Moment hierarchy for a compass-type model on the rhombohedral lattice, K = (−1, −1)

Spins 1/2 with Pauli matrices σ = (X, Y, Z) sit on the infinite rhombohedral lattice (triangular layers in ABC stacking). Its 3D cell has two sites (A1, A2), and A1(1,0,0) is A1 shifted by (1,0,0) cells. Each cell's twelve bonds form two symmetry classes:
class 1, K₁ = −1: x-bonds A1–A1(1,0,0), A1–A1(0,1,0), A1–A1(1,−1,0); y-bonds A2–A2(1,0,0), A2–A2(0,1,0), A2–A2(1,−1,0) (in a layer, making sheets)
class 2, K₂ = −1: x-bonds A1–A2, A1–A2(0,1,0), A1–A2(−1,1,0); y-bonds A1–A2(0,0,−1), A1–A2(−1,0,−1), A1–A2(−1,1,−1) (between layers, making a connected net)
H = Σ K σᵞᵢσᵞⱼ counts each bond once. Here γ is the bond's own axis. Bound the ground-state energy per site, e.

Bounds and proved ranges are rounded outwards (lower ends down, upper ends up), and a tiny safety margin can shift even round values. Gaps and percentages come from the printed numbers.

Let k₁, k₂ be the means of ⟨σᵞσᵞ⟩ over each class. Then e = −3k₁ − 3k₂. A symmetry that permutes the bonds' axes permutes X, Y and Z with them, by a rotation that includes time reversal if the permutation is odd. Squares give a first bound. Products are symmetrized, so that anticommuting strings cancel, and a string outside H is bounded by ±1.
Call A1 site 0 and A1(1,0,0), A1(−1,0,0), A1(0,1,0), A1(0,−1,0), A1(1,−1,0), A1(−1,1,0), A2, A2(0,1,0), A2(−1,1,0), A2(0,0,−1), A2(−1,0,−1), A2(−1,1,−1) sites 1 to 12, with T₁ = X₀X₁+X₀X₂+X₀X₃+X₀X₄+X₀X₅+X₀X₆ and T₂ = X₀X₇+X₀X₈+X₀X₉+Y₀Y₁₀+Y₀Y₁₁+Y₀Y₁₂. For V = −8.96 + T₁ + 0.94 T₂,
  0 ≤ V² = 80.2816 − 17.92 T₁ − 16.8448 T₂ + T₁² + 1.88 T₁T₂ + 0.8836 T₂².
On average T₁ = 6k₁, T₂ = 6k₂, T₁² ≤ 24 + 12k₁, T₁T₂ ≤ 12 + 6k₂ and T₂² ≤ 12 + 6k₁, so −90.2184 k₁ − 89.7888 k₂ ≥ −137.4448.
Multiplying by 0.03325 gives e ≥ −4.57004 + R, with the remainder R = −0.00024 k₁ − 0.01453 k₂ (rounded away from zero). Since k₁ ≤ 1 and k₂ ≤ 1, R ≥ −0.01477. So e ≥ −4.5849.

Any state bounds e from above. These repeat a unit along the given cell vectors, perhaps with commuting or disjoint gates on top, so that interval arithmetic can evaluate them on the infinite lattice.
optimized unit | repeated by | e ≤
two unentangled spins | (1,0,0) (0,1,0) (0,0,1) | −3.6213
two spins with 12 commuting gates exp(−iθSᶻSᶻ), one a bond, in local axes | (1,0,0) (0,1,0) (0,0,1) | −3.6389
one 16-site cluster | (2,−2,0) (1,2,1) (1,0,−1) | −3.6307
one 16-site cluster joined by four 4-site gates | (2,−2,0) (1,2,1) (1,0,−1) | −3.6347

The matrix ⟨P†Q⟩ over any list of operators is positive semidefinite in every state. A ground state averaged over symmetries keeps its energy, so entries can be equated under translations and 12 point operations, and many vanish or coincide by spin symmetries and time reversal. Optimizing over the remaining entries, or moments, is a semidefinite program, whose dual certificate is verified in interval arithmetic. The list is centred on A1, with 1 included, and reach is the sum of an operator's sites' distances from the centre, in bonds. For example, with A1, A1(1,0,0), A2, A2(0,0,−1) as sites 0 to 3, the matrix's real part includes
P \ Q | X₀ | X₁ | X₂ | iZ₀Y₃
X₀ | 1 | k₁ | k₂ | k₂
X₁ | k₁ | 1 | ⟨X₁X₂⟩ | 0
X₂ | k₂ | ⟨X₁X₂⟩ | 1 | 0
iZ₀Y₃ | k₂ | 0 | 0 | 1

rung | operators added (how many) | moments | e ≥ | relative gap to −3.6389 | uncertified k₁, k₂ | seconds
1 | X, Y, Z to reach 1 (39); H's own bond strings to reach 1 (12) | 12 | −3.8909 | 6.9% | 0.81, 0.49 | <0.1
2 | X, Y, Z to reach 3 (441); H's own bond strings to reach 3 (120) | 363 | −3.8908 | 6.9% | 0.81, 0.49 | 0.5
3 | other Pauli strings on bonds to reach 2 (288) | 935 | −3.7037 | 1.8% | 0.83, 0.41 | 2
4 | H's own bond strings to reach 4 (216); other Pauli strings on bonds to reach 4 (1728) | 4133 | −3.6983 | 1.6% | 0.83, 0.41 | 30

Starting from rung 3's −3.7037, each group of operators is either dropped or extended by one shell, and the extensions' gains were used to choose rung 4:
operators | e ≥ if dropped | next reach (how many) | moments | e ≥ if extended
X, Y, Z | −3.7476 | not run | – | –
H's own bond strings | −3.7037 | 4 (216) | 1428 | −3.7037
other Pauli strings on bonds | −3.8908 | 3 (960) | 2184 | −3.6989
Dropping other Pauli strings on bonds costs most, 0.1871 or 289% of that rung's gap. Of the extensions that were run, that of other Pauli strings on bonds gains most, 0.0048 or 7.4% of that rung's gap.

Rung 4 raises the −4.5849 worked out above to −3.6983, with a separate certificate that isn't printed. So −3.6983 ≤ e ≤ −3.6389, which is 0.0176 to 0.0770 below the unentangled state's −3.6213. Diagonalizing 14 sites with periods (2,0,1) (1,−2,−1) (0,1,−1) gives an uncertified −3.6513. Minimizing and maximizing a mean under rung 3 and e ≤ −3.6389 bounds it too.
symmetry-averaged mean | rung 4, uncertified | best trial state | proved range
k₁ | 0.826 | 0.843 | 0.720 to 0.908
k₂ | 0.407 | 0.370 | 0.305 to 0.493

At other values of K₂, rung 3 and a state with commuting gates, its repeating unit and angles chosen afresh for each row, give these bounds, beside the rung's uncertified means:
K₂ | e ≥ | e ≤ | relative gap | k₁ | k₂
−1.75 | −4.7475 | −4.5883 | 3.5% | 0.71 | 0.50
−1.5 | −4.3791 | −4.2515 | 3.0% | 0.74 | 0.48
−1.25 | −4.0282 | −3.9324 | 2.4% | 0.78 | 0.45
−0.75 | −3.4185 | −3.3826 | 1.1% | 0.88 | 0.35
−0.5 | −3.1897 | −3.1790 | 0.34% | 0.94 | 0.25
0 | −3.0001 | −2.9999 | 0.0067% | 1.00 | 0.00